Ground-state phase diagram of the Ising model on the rectangular lattice

The infinite rectangular lattice consists of the integer points (x, y), with metric R² = x² + 2y². Each site has a spin σ = ±1, and H = Σ J σᵢσⱼ, counting each pair once, with couplings labelled by symmetry class.

class | R² | example | pairs per site
1 | 1 | (0,0) to (1,0) | 1
2 | 2 | (0,0) to (0,1) | 1
7 | 9 | (0,0) to (1,2) | 2

Bound the ground-state energy per site, E₀, for all real J₁, J₂ and J₇.

With spatial averages C = ⟨σᵢσⱼ⟩, the energy per site is E = J₁C₁ + J₂C₂ + 2J₇C₇. An inequality that holds in every state of a small cluster can be averaged over all the cluster's symmetry images. That makes it a linear constraint on these moments in any configuration, periodic or not. Below, a, b, c, … are the values on a cluster's sites, in order, and brackets give the classes of their pairs.

On the 4-site cluster a (1,0), b (0,0), c (0,1), d (0,2) [ab in class 1; bc, cd in 2; da in 7], one of a = b, b = c, c = d, d ≠ a must fail. Their failure rates obey (1 − C₁)/2 + 2(1 − C₂)/2 + (1 + C₇)/2 ≥ 1, or L₁ = 2 − C₁ − 2C₂ + C₇ ≥ 0.
On the parallelogram a (1,0), b (0,0), c (0,−1), d (1,1) [ab in 1; bc, da in 2; cd in 7], one of a = b, b ≠ c, c ≠ d, d ≠ a must fail. Their failure rates obey (1 − C₁)/2 + 2(1 + C₂)/2 + (1 + C₇)/2 ≥ 1, or L₂ = 2 − C₁ + 2C₂ + C₇ ≥ 0.
On the parallelogram a (1,0), b (1,1), c (0,−1), d (0,0) [da in 1; ab, cd in 2; bc in 7], one of a = b, b = c, c = d, d ≠ a must fail. Their failure rates obey 2(1 − C₂)/2 + (1 − C₇)/2 + (1 + C₁)/2 ≥ 1, or L₃ = 2 + C₁ − 2C₂ − C₇ ≥ 0.
On a (1,0), b (0,2), c (0,1), d (0,0) [da in 1; bc, cd in 2; ab in 7], one of a = b, b ≠ c, c ≠ d, d ≠ a must fail. Their failure rates obey (1 − C₇)/2 + 2(1 + C₂)/2 + (1 + C₁)/2 ≥ 1, or L₄ = 2 + C₁ + 2C₂ − C₇ ≥ 0.

These, with the obvious 1 + C₁ ≥ 0, 1 − C₁ ≥ 0, 1 + C₇ ≥ 0 and 1 − C₇ ≥ 0, enclose a polytope with 6 vertices. As E is linear, its least value at a vertex bounds E₀ from below.

vertex | k with Lₖ = 0 | C₁ | C₂ | C₇ | E
I | 1, 3 | 1 | 1 | 1 | J₁ + J₂ + 2J₇
II | 2, 4 | 1 | −1 | 1 | J₁ − J₂ + 2J₇
III | 1, 3 | −1 | 1 | −1 | J₂ − J₁ − 2J₇
IV | 2, 4 | −1 | −1 | −1 | −J₁ − J₂ − 2J₇
V | 1, 2 | 1 | 0 | −1 | J₁ − 2J₇
VI | 3, 4 | −1 | 0 | 1 | 2J₇ − J₁

Periodic structures realize these:
I: σ = +1 everywhere.
II: σ = −1 only where y ≡ 0 mod 2 (2-site cell).
III: σ = −1 only where x ≡ 0 mod 2 (2-site cell).
IV: σ = −1 only where x + y ≡ 0 mod 2 (2-site cell).
V: σ = −1 only where y ≡ 0, 1 mod 4 (4-site cell).
VI: σ = −1 only where 2x + y ≡ 0, 1 mod 4 (4-site cell).

As all 6 are realized, the bound is always exact. A realized vertex is a ground state wherever no adjacent vertex (in brackets) is lower:
I: J₂ ≤ 0 (II), J₁ + 2J₇ ≤ 0 (III), J₂ + 4J₇ ≤ 0 (V), 2J₁ + J₂ ≤ 0 (VI).
II: J₂ ≥ 0 (I), J₁ + 2J₇ ≤ 0 (IV), J₂ ≥ 4J₇ (V), J₂ ≥ 2J₁ (VI).
III: J₁ + 2J₇ ≥ 0 (I), J₂ ≤ 0 (IV), 2J₁ ≥ J₂ (V), 4J₇ ≥ J₂ (VI).
IV: J₁ + 2J₇ ≥ 0 (II), J₂ ≥ 0 (III), 2J₁ + J₂ ≥ 0 (V), J₂ + 4J₇ ≥ 0 (VI).
V: J₂ + 4J₇ ≥ 0 (I), 4J₇ ≥ J₂ (II), J₂ ≥ 2J₁ (III), 2J₁ + J₂ ≤ 0 (IV).
VI: 2J₁ + J₂ ≥ 0 (I), 2J₁ ≥ J₂ (II), J₂ ≥ 4J₇ (III), J₂ + 4J₇ ≤ 0 (IV).

The last table starts from the box in which each moment has its own range, and admits the Lₖ by cluster size. It counts the region's vertices and those that a structure realizes. The searches whose results were kept took under 0.01 s, with candidate clusters and inequalities already listed.

inequalities | vertices | realized | relative volume
none | 8 | 4 | 1.50
up to 4 sites | 6 | 6 | 1.00